The hyperfine ground state of a vacancy with 12 nuclei

A spin 1/2, S₁, has H = Σ A S₁·I (model values, MHz) with 6 × ¹⁴N (I = 1, A = 50), 3 × ¹⁴N (I = 1, A = 40) and 3 × ¹¹B (I = 3/2, A = 8). Bound the lowest energy E₀.

Bounds are rounded outwards (lower ones down, upper ones up), term by term in the sums for δ. Errors come from the printed bounds.

E₀ is at least the sum of the minima of H's parts, and for spins a ≤ b a dot product lies between −a(b+1) and ab. Nucleus by nucleus, E₀ ≥ −6×50×(1/2)×(1 + 1) − 3×40×(1/2)×(1 + 1) − 3×8×(1/2)×(3/2 + 1) = −450.

Call the groups' total spins S₂ to S₄. A star of bonds has no sign problem, so by Perron–Frobenius the ground state has each at its largest size, K = 6×1 = 6 for S₂, 3×1 = 3 for S₃ and 3×3/2 = 9/2 for S₄. Lieb–Mattis gives its total spin, S = |6 + 3 + 9/2 − 1/2| = 13. The collinear state gives E₀ ≤ −(1/2)×(50×6 + 40×3 + 8×9/2) = −228, and group by group E₀ ≥ −50×(1/2)×(6 + 1) − 40×(1/2)×(3 + 1) − 8×(1/2)×(9/2 + 1) = −277.

Slice the couplings into nested layers, each with one coupling to a sum of spins S(…):
  10 S₁·S₂ ≥ −10×(1/2)×(6 + 1) = −35
  32 S₁·S(2,3) ≥ −32×(1/2)×(9 + 1) = −160
  8 S₁·S(2,3,4) ≥ −8×(1/2)×(27/2 + 1) = −58
So E₀ ≥ −253.

For spin 1/2 and A > 0 the ground state has every group up and the central spin down, mixed with single flip-flops. Its energy is −ΣAK/2 − δ, where the secular equation reads δ = Σ A²K/(2ΣAK + 2δ − A). Here 2ΣAK = 912 and A²K = 50²×6 = 15000, 40²×3 = 4800, 8²×9/2 = 288. The right side falls with δ, so upper and lower bounds alternate, starting from half the largest A:
  δ ≤ 25 gives δ ≥ 15000/912 + 4800/922 + 288/954 ≥ 16.44 + 5.2 + 0.3 = 21.94
  δ ≥ 21.94 gives δ ≤ 15000/905.88 + 4800/915.88 + 288/947.88 ≤ 16.56 + 5.25 + 0.31 = 22.12
So E₀ ≥ −(912/4 + 22.12) = −250.12, and E₀ ≤ −249.94.

From above, couple spins of sizes a and b to c (a ⊗ b → c), step by step. In a coupled state Sᵢ acts as gᵢS(X) (projection theorem), with g = 1 at first. Joining X to Y adds the energy G times the product S(X)·S(Y), where G = Σ A gᵢgⱼ over the bonds between them:
  Align S(2,3) to 9: g = 1/3 for spin 3 and 2/3 for spin 6.
  S₁ with S(2,3), 1/2 ⊗ 9 → 17/2: product (80.75 − 0.75 − 90)/2 = −5, G = 50×(2/3) + 40×(1/3) = 140/3, energy −700/3; g scales by (0.75 − 5)/80.75 = −1/19 and 20/19.
  S(1,2,3) with S₄, 17/2 ⊗ 9/2 → 13: product (182 − 80.75 − 24.75)/2 = 38.25, G = 8×(−1/19) = −8/19, energy −306/19.
So E₀ ≤ −700/3 − 306/19 = −14218/57, with S = 13.

Diagonalizing 4 states certifies −250.096 ≤ E₀ ≤ −250.095 MHz. Measured from the upper end, and relative to the 22.095 that it gains below the collinear state, the errors are 905% for nuclei, 122% for groups, 13% for layers, 0.11% for δ's lower bound on E₀ and 3.0% for the coupled state. At total Sᶻ = 13, ⟨Sᶻ⟩ ≈ −0.454 for S₁, 5.965 for S₂, 2.989 for S₃ and 4.499 for S₄, which add up to it apart from rounding.